Random springs in a harmonic Union Jack lattice: the zero-point energy

Atoms of mass 1 on the infinite Union Jack lattice (a square lattice of A sites, with a B site in every square joined to its corners) have one displacement x each. An A site (1/2 of all) has 4 square bonds and 4 diagonal bonds, and a B site has 4 diagonal bonds. A bond costs ½K(x_i − x_j)², with K = 1 (square) and 3 (diagonal). Independently, with probability 1/3, each square bond has its stiffness multiplied by 9.
Bound the quantum ground-state energy per atom, e, with ħ = 1.

Bounds and ranges, including those in percent, are rounded outwards (lower ends down, upper ends up). Gaps and other percentages come from the printed bounds.

Let ξ = 1 or 9 be the factor on a square bond's stiffness, so that ξ_k = ⟨ξᵏ⟩ = 11/3, 83/3, 731/3, 6563/3. With D the force-constant matrix in mass-weighted coordinates, e = ½ tr √D per atom. This is 1.80037 to 1.80042 if every ξ = 1, and 2.52689 to 2.52698 if every ξ = 9. It is jointly concave in the ξ's and, as a trace norm, jointly convex in their square roots. By Jensen's inequality, the uniform crystal with ξ = 11/3 gives e ≤ 2.0943, and that with ξ = 25/9 = ⟨√ξ⟩² gives e ≥ 2.0053. Raising one ξ lowers D^(−1/2), and with it the slope of e in any other, so e is also concave in the probability. Two pure domains thus give e ≥ 2/3 × 1.80037 + 1/3 × 2.52689 ≥ 2.0425.

At most μ₀ = 1 mode per atom can have ω > 0. The moments μ_k = tr Dᵏ per atom are sums over closed walks on the springs. Staying on one has the weight K(1/m_i + 1/m_j), and stepping to another at the same atom ±K/m. Using one square bond j times brings a factor ξ_j:
μ₁ = 12 + 2ξ₁ = 58/3
μ₂ = 180 + 48ξ₁ + 4ξ₂ + 6ξ₁² = 1642/3
μ₃ = 3024 + 972ξ₁ + 144ξ₂ + 216ξ₁² + 8ξ₃ + 36ξ₁ξ₂ + 12ξ₁³ = 177020/9
μ₄ = 54756 + 19008ξ₁ + 3744ξ₂ + 5328ξ₁² + 384ξ₃ + 1728ξ₁ξ₂ + 576ξ₁³ + 16ξ₄ + 96ξ₁ξ₃ + 54ξ₂² + 156ξ₁²ξ₂ + 16ξ₁⁴ = 66416134/81

Now 2e sums ω over the modes, and μ_k sums ω²ᵏ. By Hölder's inequality, e ≤ ½√(μ₀μ₁) ≤ 2.1985 and e ≥ ½√(μ₁³/μ₂) ≥ 1.8167. Polynomials that are nonnegative for ω ≥ 0 and have no odd power beyond ω, summed over the modes, do better:
(ω − 3)²(ω − 6)²(ω² + 18ω + 99) = ω⁶ − 108ω⁴ + 6075ω² − 26244ω + 32076 ≥ 0, so 52488e ≤ 32076μ₀ + 6075μ₁ − 108μ₂ + μ₃, or e ≤ 2.0973.
ω(ω − 4)²(ω − 7)²(149ω³ + 3278ω² + 25589ω + 74536) = 149ω⁸ − 20154ω⁶ + 987029ω⁴ − 25852400ω² + 58436224ω ≥ 0, so 116872448e ≥ 25852400μ₁ − 987029μ₂ + 20154μ₃ − 149μ₄, or e ≥ 2.0005.

Such polynomials with n double roots need the moments up to μ_2n, and the best roots are Gauss nodes. The moments are exact, from an expansion in the fluctuations of ξ with the listed number of terms.
n | μ_2n/μ_(2n−1) | terms | e ≥ | e ≤ | gap/upper bound | seconds from n − 1 to n
2 | 41.7 | 176 | 2.001 | 2.093 | 4.4% | 0.005
3 | 48.7 | 1296 | 2.043 | 2.078 | 1.7% | 0.01
4 | 52.7 | 9253 | 2.0558 | 2.0732 | 0.84% | 0.06
5 | 55.2 | 63197 | 2.0604 | 2.0710 | 0.51% | 0.4
6 | 57.0 | 418877 | 2.0636 | 2.0700 | 0.31% | 2
7 | 58.4 | 2732625 | 2.0654 | 2.0696 | 0.20% | 21
In all, 2.0654 ≤ e ≤ 2.0696.

The random mixture lies 1.1% to 1.4% above two pure domains. At other probabilities, with n = 6:
probability | μ₁ | μ₂ | e ≥ | e ≤ | excess over domains
0.1 | 15.6 | 321.84 | 1.8795 | 1.8850 | 0.3% to 0.7%
0.25 | 18 | 462 | 1.9992 | 2.0055 | 0.8% to 1.2%
0.5 | 22 | 734 | 2.1877 | 2.1939 | 1.1% to 1.4%
0.75 | 26 | 1054 | 2.3620 | 2.3677 | 0.7% to 1.0%
0.9 | 28.4 | 1269.04 | 2.4601 | 2.4654 | 0.2% to 0.5%